A one-dimensional cluster ABCD with contact forces

The real line holds one particle A of mass 3, one particle B of mass 1, one particle C of mass 3 and one particle D of mass 9. H = Σpᵢ²/2mᵢ + Σgᵢⱼδ(xᵢ − xⱼ) over six pairs (ħ = 1), where g(AB) = −3, g(AC) = −3, g(AD) = −2, g(BC) = −4, g(BD) = −4 and g(CD) = 1. Is ABCD stable, and where is the bottom E of its spectrum?

Decimal bounds, including those on the margin of stability, are rounded outwards (lower ones down, upper ones up). Percentages come from the printed bounds.

A pair of reduced mass μ has the cusp exp(−κ|x|), with κ = −μg: κ(AB) = 3 × 3/4 = 9/4, κ(AC) = 3 × 3/2 = 9/2, κ(AD) = 2 × 9/4 = 9/2, κ(BC) = 4 × 3/4 = 3, κ(BD) = 4 × 9/10 = 18/5 and κ(CD) = −1 × 9/4 = −9/4. So AB is bound at −½ × 9/4 × 3 = −27/8, AC is bound at −½ × 9/2 × 3 = −27/4, AD is bound at −½ × 9/2 × 2 = −9/2, BC is bound at −½ × 3 × 4 = −6 and BD is bound at −½ × 18/5 × 4 = −36/5.

Hall–Post: the internal kinetic energy is the sum of the pairs' relative ones with weights (mᵢ + mⱼ)/16, and each weight divides that pair's energy. Dropping the CD repulsion leaves E ≥ −(27/8)/(1/4) − (27/4)/(3/8) − (9/2)/(3/4) − 6/(1/4) − (36/5)/(5/8) = −3651/50 = −73.0200.

Barta: E is at least the least Hψ/ψ of any positive ψ. The product ψ of the six cusps cancels every δ, and decays in each gap at the rate a = Σκ of the pairs spanning it. With vᵢ = −∂ᵢ ln ψ/mᵢ, the twelve orderings up to reflection have
ordering | a | v | Hψ/ψ = −Σ½mv² | probability
ABCD | 45/4, 78/5, 117/20 | −15/4, −87/20, 13/4, 13/20 | −483/10 | 0.0390
ABDC | 45/4, 78/5, 21/4 | −15/4, −87/20, 23/20, 7/4 | −411/10 | 0.0434
ACBD | 45/4, 15/2, 117/20 | −15/4, 5/4, 33/20, 13/20 | −267/10 | 0.0811
ACDB | 45/4, 15/2, 177/20 | −15/4, 5/4, −3/20, 177/20 | −627/10 | 0.0536
ADBC | 45/4, 81/10, 21/4 | −15/4, 7/20, 57/20, 7/4 | −303/10 | 0.0837
ADCB | 45/4, 81/10, 177/20 | −15/4, 7/20, −1/4, 177/20 | −609/10 | 0.0496
BACD | 177/20, 78/5, 117/20 | −177/20, −9/4, 13/4, 13/20 | −129/2 | 0.0496
BADC | 177/20, 78/5, 21/4 | −177/20, −9/4, 23/20, 7/4 | −573/10 | 0.0552
BCAD | 177/20, 81/10, 117/20 | −177/20, 1/4, 3/4, 13/20 | −42 | 0.0954
BDAC | 177/20, 15/2, 21/4 | −177/20, 3/20, 3/4, 7/4 | −447/10 | 0.1148
CABD | 21/4, 15/2, 117/20 | −7/4, −3/4, 33/20, 13/20 | −87/10 | 0.1737
CBAD | 21/4, 81/10, 117/20 | −7/4, −57/20, 3/4, 13/20 | −57/5 | 0.1609
The least value, in BACD, proves E ≥ −129/2 = −64.5000. The probabilities go as 1/Πa, and averaging with their unrounded values gives E ≤ −33.5962.

The v need not be a gradient. Squaring ∂ᵢ + mᵢvᵢ proves E ≥ −max Σ½mv² whenever the separation speeds of two neighbours, before and after their exchange, add up to at least −2g: 6 for AB, 6 for AC, 4 for AD, 8 for BC, 8 for BD and −2 for CD. The optimum rounds to this, with v reversed and negated in mirror images.
ordering | v | Σ½mv²
ABCD | −3.68, −3.17, 3.03, 0.57 | 40.57145
ABDC | −3.97, −3.67, 1.18, 1.64 | 40.676
ACBD | −4.27, −0.88, 0.92, 1.61 | 40.5986
ACDB | −2.96, 1.09, −0.17, 7.14 | 40.5444
ADBC | −3.58, −0.24, 2.91, 3.34 | 40.45125
ADCB | −3.06, 0.35, −0.39, 7.18 | 40.601
BACD | −7.1, −1.61, 2.66, 0.44 | 40.57775
BADC | −7.53, −1.83, 1.03, 1.25 | 40.4916
BCAD | −8.04, −1.2, 0.53, 1.12 | 40.54695
BDAC | −7.47, −0.35, 0.79, 2.74 | 40.64925
CABD | −4, −1.39, 0.83, 1.71 | 40.40105
CBAD | −4.15, −2.99, 0.79, 1.45 | 40.7012
In BDAC, for instance, BD has 7.12 + 0.88 = 8 with DBAC, DA has 1.14 + 2.86 = 4 with BADC and AC has 1.95 + 4.05 = 6 with BDCA. Hence E ≥ −40.7012.

For an upper bound, let the rate in a gap depend freely on the two groups that it separates: a = 11 for A–BCD, 7.8 for B–ACD, 8 for C–ABD, 9.3 for D–ABC, 15 for AB–CD, 10.4 for AC–BD and 10.6 for AD–BC.
ordering | probability | v | Σ½mv² | contacts Σga
ABCD | 0.0500 | −11/3, −4, 1.9, 31/30 | 38.39 | −33 − 60 + 9.3 = −83.7
ABDC | 0.0581 | −11/3, −4, 7/9, 8/3 | 41.56 | −33 − 60 + 8 = −85
ACBD | 0.0721 | −11/3, 0.2, 1.1, 31/30 | 25.64 | −33 − 41.6 − 37.2 = −111.8
ACDB | 0.0860 | −11/3, 0.2, 13/45, 7.8 | 51.02 | −33 + 10.4 − 31.2 = −53.8
ADBC | 0.0823 | −11/3, 2/45, 2.6, 8/3 | 34.22 | −22 − 42.4 − 32 = −96.4
ADCB | 0.0844 | −11/3, 2/45, 14/15, 7.8 | 51.90 | −22 + 10.6 − 31.2 = −42.6
BACD | 0.0705 | −7.8, −2.4, 1.9, 31/30 | 49.28 | −23.4 − 45 + 9.3 = −59.1
BADC | 0.0820 | −7.8, −2.4, 7/9, 8/3 | 52.45 | −23.4 − 30 + 8 = −45.4
BCAD | 0.0998 | −7.8, −14/15, 13/30, 31/30 | 36.81 | −31.2 − 31.8 − 18.6 = −81.6
BDAC | 0.1183 | −7.8, −13/45, 0.8, 8/3 | 42.42 | −31.2 − 20.8 − 24 = −76
CABD | 0.0992 | −8/3, −0.8, 1.1, 31/30 | 17.04 | −24 − 31.2 − 37.2 = −92.4
CBAD | 0.0973 | −8/3, −2.6, 13/30, 31/30 | 19.13 | −32 − 31.8 − 18.6 = −82.4
The unrounded entries give E ≤ −37.7626, and sums of 3, 8 and 24 such functions give −38.2763, −38.4829 and −38.6001 (1.2 s).

Against E ≤ −38.6001, relative gaps are 89% for Hall–Post, 67% for Barta and 5.1% for the unrounded v, whose bound is −40.5683 (30 ms). Dropping the CD repulsion lowers that to −43.971. Uncertified, the optimum's multipliers (and the trial state) give probability 0.121 (0.123) to BDAC, 0.096 (0.099) to BCAD and 0.099 (0.091) to BADC, the trial state's three likeliest orderings, while ⟨δ⟩ is 4.72 (4.52) for AB, 5.64 (5.64) for AC, 6.11 (6.18) for AD, 4.75 (4.45) for BC, 5.36 (5.04) for BD and 2.62 (3.67) for CD.

The same bound on the fragments gives thresholds of at least −21.4159 for D + ABC, at least −20.5696 for C + ABD, at least −15.6446 for A + BCD, −279/20 for AC + BD, at least −10.9340 for B + ACD, −21/2 for AD + BC and −27/8 for AB + CD. So ABCD is stable, by at least 17.1842, or about 45% of |E|.